A particle in a convex hexagon

The vertices are A(0, 0), B(5, 0), C(6, 1), D(5, 2), E(3, 3) and F(0, 2). Bound the lowest eigenvalue λ of the continuum −∇² with hard walls.

Bounds are rounded outwards (lower ones down, upper ones up), and mean energies are rounded up. Gaps and errors come from the printed bounds.

Each side has a linear function d that vanishes on it, and a point's distance from it is d/|∇d|.

side | function | length | value at (5/2, 3/2) | length/distance
AB | d₁ = y | 5 | 3/2 | 10/3
BC | d₂ = y + 5 − x | √2 | 4 | 1/2
CD | d₃ = 7 − x − y | √2 | 3 | 2/3
DE | d₄ = 9 − x − 2y | √5 | 7/2 | 10/7
EF | d₅ = x + 6 − 3y | √10 | 4 | 5/2
FA | d₆ = x | 2 | 5/2 | 4/5

The area is S = 13.5, the perimeter P = 15.2268, and the last column adds up to Q = 9.2286. As 5d₁ + d₄ + d₅ = 15, the inradius is R ≤ 15/(5 + √5 + √10) ≤ 1.443. With j = 2.4048255… the first zero of J₀, the classical inequalities for convex regions give:

name | inequality | bound
Hersch | λ ≥ (π/2R)² | 1.184
Makai | λ ≥ (πP/4S)² | 0.7847
Faber–Krahn | λ ≥ πj²/S | 1.345
Pólya–Szegő | λ ≤ j²Q/2S | 1.977
Pólya | λ ≤ (πP/2S)² | 3.139

Next, |∇ψ|² = (∂yψ)² + (∂xψ)². The longest chords in these directions are 3×(0, 1) (between E and (3, 0)) and 6×(1, 0) (between C and (0, 1)). On a chord t×v, the squared derivative along v costs at least π²/t², so λ ≥ π²(1/9 + 1/36) ≥ 1.370.

Barta's bound is the infimum of −∇²φ/φ for a positive φ. With φ = d₁ d₃^0.4 d₄^0.6 d₅^0.5 d₆^0.9 that ratio is

0.48/d₃² + 1.2/d₄² + 2.5/d₅² + 0.09/d₆² + 0.8/(d₁d₃) + 2.4/(d₁d₄) + 3/(d₁d₅) − 1.44/(d₃d₄) − 0.8/(d₃d₅) + 0.72/(d₃d₆) − 3/(d₄d₅) + 1.08/(d₄d₆) − 0.9/(d₅d₆).

Exact Bernstein coefficients on 15 triangles show it to be at least 1.15. At (2.6, 1.6), where d = (1.6, 4, 2.8, 3.2, 3.8, 2.6), it is 1.161. This bound is below Faber–Krahn's.

Crouzeix–Raviart elements prove λ₂ ≥ 3.00, so Temple's bound is mean − variance/(3.00 − mean). The trial states are d₁d₂d₃d₄d₅d₆ times a polynomial. The mean energy and variance below belong to the polynomial that is best for Temple, and Rayleigh's upper bound has its own.

degree | terms | mean | variance | Temple | Rayleigh | gap/Rayleigh | time
0 | 1 | 2.160 | 1.96 | no bound | 2.160 | – | 6 ms
1 | 3 | 1.9603 | 0.7094 | 1.277 | 1.872 | 32% | 8 ms
2 | 6 | 2.112 | 0.566 | 1.474 | 1.824 | 19% | 9 ms
4 | 15 | 2.0952 | 0.4743 | 1.570 | 1.787 | 12% | 10 ms
6 | 28 | 2.077 | 0.402 | 1.641 | 1.779 | 7.8% | 20 ms
8 | 45 | 2.0454 | 0.349 | 1.679 | 1.7757 | 5.4% | 40 ms

Lehmann–Goerisch with 586 quintic finite-element functions gives 1.773685 ≤ λ ≤ 1.773690. Measured from the latter, Temple's error at degree 8 is about 47 times Rayleigh's. At D, with 161.6°, ψ grows as r^1.11, but these polynomials as r².